Testing a local energy with a kink for a quadratic-plus-quartic potential on the line

(a) A particle on the line has H = −d²/dx² + V with V = x⁴/4 + 9x² (ħ²/2m = 1). E₀ is its lowest energy. It is claimed that ξ = exp(|x| − 9x²/5) has Hξ/ξ ≥ C = 13/5 for x ≠ 0, and hence that E₀ ≥ C. Check the argument and its conclusion.
(b) As in (a), with V = 2x⁴ + 9x², ξ = exp(|x| − 13x²/6) and C = 10/3.
(c) As in (a), with V = 4x⁴ + 9x², ξ = exp(|x| − 7x²/3) and C = 11/3.

Bounds are rounded outwards (lower ones down, upper ones up). Gaps and percentages come from the rounded numbers as printed.

(a) The ground state has no node, so work among even states. By symmetry all formulas are written for x > 0.

With W = −ξ′/ξ = 18x/5 − 1 and U = V + W′ − W²,
  W′ = 18/5 and W² = 324x²/25 − 36x/5 + 1
  U = x⁴/4 − 99x²/25 + 36x/5 + 13/5
  U − 13/5 = x⁴/4 − 99x²/25 + 36x/5 = (1/4)x²(x − 2)² + x(x − 62/25)² + 656x/625 ≥ 0
so the premise is right. But W jumps from 1 to −1 at the origin, which adds −2δ(x) to U. The argument proves only H + 2δ(x) ≥ 13/5.

For real W(x), integrating ‖ψ′ + Wψ‖² by parts gives H = A†A + U, with A = d/dx + W and U = V + W′ − W² (W(0) = 0 leaves no boundary term). As A†A ≥ 0, E₀ ≥ inf U, and a number lies under U if the difference can be written with no negative term. With W = ax, U = x⁴/4 + (9 − a²)x² + a, and inf U is largest near a = 3.01. For W = 3x,
  W′ = 3 and W² = 9x²
  U = x⁴/4 + 3
  U − 3 = x⁴/4 ≥ 0
so E₀ ≥ 3. That exceeds C, so the conclusion happens to be true.

Upper bound. The mean energy of any trial state is at least E₀. The state ψ = e^(−ax²/2) has ⟨xⁿ⁺²⟩/⟨xⁿ⟩ = (n + 1)/(2a), and kinetic energy a/2. So ⟨H⟩ = a/2 + 3/(16a²) + 9/(2a), which has a minimum near a = 3.04, and a = 49/16 gives E₀ ≤ 49/32 + 48/2401 + 72/49 < 3.02063.

So 3.00000 ≤ E₀ ≤ 3.02063, a gap of 0.68% of the zero-point energy. Numerically (uncertified) E₀ ≈ 3.020508. On the same scale the lower bound misses it by 0.68%, and the upper by 0.0040%. C = 2.6 lies below the numerical E₀ by 14% of that scale.

(b) With W = −ξ′/ξ = 13x/3 − 1 and U = V + W′ − W²,
  W′ = 13/3 and W² = 169x²/9 − 26x/3 + 1
  U = 2x⁴ − 88x²/9 + 26x/3 + 10/3
  U − 10/3 = 2x⁴ − 88x²/9 + 26x/3 = 2x²(x − 3/2)² + 6x(x − 257/216)² + 1343x/7776 ≥ 0
so the premise is right. But W jumps from 1 to −1 at the origin, which adds −2δ(x) to U. The argument proves only H + 2δ(x) ≥ 10/3.

The state ψ = e^(−ax²/2) has ⟨xⁿ⁺²⟩/⟨xⁿ⟩ = (n + 1)/(2a), and kinetic energy a/2. So ⟨H⟩ = a/2 + 3/(2a²) + 9/(2a), which has a minimum near a = 3.29, and a = 3 gives E₀ ≤ 3/2 + 1/6 + 3/2 = 19/6 < 3.167. That is less than C, so the conclusion is false.

A valid lower bound. With W = bx² + ax, U = (2 − b²)x⁴ − 2abx³ + (9 − a²)x² + 2bx + a, and inf U is largest near a = 3.10 and b = 0.175. For W = x²/5 + 31x/10,
  W′ = 2x/5 + 31/10 and W² = x⁴/25 + 31x³/25 + 961x²/100
  U = 49x⁴/25 − 31x³/25 − 61x²/100 + 2x/5 + 31/10
  U − 31/10 = 49x⁴/25 − 31x³/25 − 61x²/100 + 2x/5 = x(x − 3/5)²(49x/25 + 10/9) + x³/1125 + 133x²/7500 ≥ 0
so E₀ ≥ 31/10 = 3.1.

So 3.100 ≤ E₀ ≤ 3.167, a gap of 2.1% of the zero-point energy. Numerically (uncertified) E₀ ≈ 3.1496. On the same scale the lower bound misses it by 1.6%, and the upper by 0.55%. C ≈ 3.3333 lies above the numerical E₀ by 5.8% of that scale.

(c) With W = −ξ′/ξ = 14x/3 − 1 and U = V + W′ − W²,
  W′ = 14/3 and W² = 196x²/9 − 28x/3 + 1
  U = 4x⁴ − 115x²/9 + 28x/3 + 11/3
  U − 11/3 = 4x⁴ − 115x²/9 + 28x/3 = 4x²(x − 1)² + 8x(x − 151/144)² + 1391x/2592 ≥ 0
so the premise is right. But W jumps from 1 to −1 at the origin, which adds −2δ(x) to U. The argument proves only H + 2δ(x) ≥ 11/3.

The state ψ = e^(−ax²/2) has ⟨xⁿ⁺²⟩/⟨xⁿ⟩ = (n + 1)/(2a), and kinetic energy a/2. So ⟨H⟩ = a/2 + 3/a² + 9/(2a), which has a minimum near a = 3.52, and a = 4 gives E₀ ≤ 2 + 3/16 + 9/8 = 53/16 < 3.313. That is less than C, so the conclusion is false.

A valid lower bound. With W = bx² + ax, U = (4 − b²)x⁴ − 2abx³ + (9 − a²)x² + 2bx + a, and inf U is largest near a = 3.20 and b = 0.323. For W = 3x²/8 + 51x/16,
  W′ = 3x/4 + 51/16 and W² = 9x⁴/64 + 153x³/64 + 2601x²/256
  U = 247x⁴/64 − 153x³/64 − 297x²/256 + 3x/4 + 51/16
  U − 159/50 = (x − 3/5)²(247x²/64 + 155x/72 + 1/48) + 253x³/2880 + 83x²/6400 ≥ 0
so E₀ ≥ 159/50 = 3.18.

So 3.180 ≤ E₀ ≤ 3.313, a gap of 4.1% of the zero-point energy. Numerically (uncertified) E₀ ≈ 3.2758. On the same scale the lower bound misses it by 2.9%, and the upper by 1.1%. C ≈ 3.6667 lies above the numerical E₀ by 12% of that scale.